The bottom of a frustrated band on an infinite decorated chain of four sites per cell

The operator cᵢ† puts a particle on site i. H is the sum of h over all shifts of the site numbers by multiples of 4. Enclose the lowest one-particle energy E₀ for
  (a) h = (−c₁†c₂ − c₁†c₃ + c₂†c₇ + c₃†c₄ + 2c₄†c₅ − c₄†c₈ + h.c.) + 2c₁†c₁ + 2c₃†c₃
  (b) h = (−2c₁†c₂ + c₁†c₃ − 2c₂†c₇ + c₃†c₄ − 2c₄†c₅ − c₄†c₈ + h.c.) − c₁†c₁ − c₂†c₂ − c₃†c₃ + 2c₄†c₄
  (c) h = (−2c₁†c₂ + c₁†c₃ − c₂†c₇ − 2c₃†c₄ − c₄†c₅ − 2c₄†c₈ + h.c.) + c₃†c₃
  (d) h = (−2c₁†c₂ − 2c₁†c₃ + 2c₂†c₇ − c₃†c₄ − 2c₄†c₅ − c₄†c₈ + h.c.) − c₁†c₁ + 2c₂†c₂

Bounds, including intermediate ones, are rounded outwards (lower ones down, upper ones up). Percentages come from the rounded numbers as printed.

(a) For amplitudes that gain a phase z = exp(ik) per cell, H becomes
  [2, −1, −1, 2z⁻¹]
  [−1, 0, z, 0]
  [−1, z⁻¹, 2, 1]
  [2z, 0, 1, −z − z⁻¹]
Making every hopping negative can only lower E₀, as replacing ψ by |ψ| shows. The least ratio Hψ/ψ of any positive ψ is then a lower bound (Barta). With all hoppings negative and z = 1, (3, 2, 2, 6) goes to (−10, −5, −7, −20), so E₀ ≥ −7/2 = −3.5.

With the true signs, and x = cos k in [−1, 1], the leading minors of H + 3.2 are
  5.2
  15.64
  2x + 72.928 ≥ 70.928, least at x = −1
  4x² − 152.256x + 151.1696 ≥ 2.9136, least at x = 1
The last is never negative and the others are positive, so by Sylvester's criterion E₀ ≥ −3.2. But det(H + 3.1) = 4x² − 140.862x + 130.6761 is −6.1859 at x = 1, so a level lies below −3.1.

Hence −3.2 ≤ E₀ ≤ −3.1, a gap of 2.4% of the upper bound's depth below the spectrum's mean (at 1). Numerically (uncertified) E₀ ≈ −3.1695, so the upper bound has 70% of the slack.

(b) Now H(z) is
  [−1, −2, 1, −2z⁻¹]
  [−2, −1, −2z, 0]
  [1, −2z⁻¹, −1, 1]
  [−2z, 0, 1, 2 − z − z⁻¹]
With all hoppings negative and z = 1, (8, 8, 7, 5) goes to (−41, −38, −36, −23), so E₀ ≥ −36/7 ≥ −5.15.

With the true signs, the leading minors of H + 4.5 are
  3.5
  8.25
  8x + 11.375 ≥ 3.375, least at x = −1
  16x² + 15.25x + 16.6875 ≥ 13.0537, least at x ≈ −0.477
So E₀ ≥ −4.5. But det(H + 4.4) = 16x² + 20.192x + 1.9056 is −4.4496 at x = −0.6, so a level lies below −4.4.

Hence −4.5 ≤ E₀ ≤ −4.4, a gap of 2.4% of the upper bound's depth below the spectrum's mean (at −1/4). Numerically E₀ ≈ −4.4262, so the lower bound has 74% of the slack.

(c) Now H(z) is
  [0, −2, 1, −z⁻¹]
  [−2, 0, −z, 0]
  [1, −z⁻¹, 1, −2]
  [−z, 0, −2, −2z − 2z⁻¹]
With all hoppings negative and z = 1, (3, 2, 3, 7) goes to (−14, −9, −16, −37), so E₀ ≥ −16/3 ≥ −5.34.

With the true signs, the leading minors of H + 4.9 are
  4.9
  20.01
  4x + 108.259 ≥ 104.259, least at x = −1
  −32x² − 393.836x + 430.5191 ≥ 4.6831, least at x = 1
So E₀ ≥ −4.9. But det(H + 4.8) = −32x² − 364.928x + 388.9936 is −7.9344 at x = 1, so a level lies below −4.8.

Hence −4.9 ≤ E₀ ≤ −4.8, a gap of 2.0% of the upper bound's depth below the spectrum's mean (at 1/4). Numerically E₀ ≈ −4.8644, so the upper bound has 64% of the slack.

(d) Now H(z) is
  [−1, −2, −2, −2z⁻¹]
  [−2, 2, 2z, 0]
  [−2, 2z⁻¹, 0, −1]
  [−2z, 0, −1, −z − z⁻¹]
With all hoppings negative and z = 1, (8, 4, 6, 7) goes to (−42, −20, −31, −36), so E₀ ≥ −21/4 = −5.25.

With the true signs, the leading minors of H + 4.6 are
  3.6
  19.76
  16x + 50.096 ≥ 34.096, least at x = −1
  −79.392x + 89.2416 ≥ 9.8496, least at x = 1
So E₀ ≥ −4.6. But det(H + 4.5) = −68.75x + 63.9375 is −4.8125 at x = 1, so a level lies below −4.5.

Hence −4.6 ≤ E₀ ≤ −4.5, a gap of 2.1% of the upper bound's depth below the spectrum's mean (at 1/4). Numerically E₀ ≈ −4.5342, so the lower bound has 66% of the slack.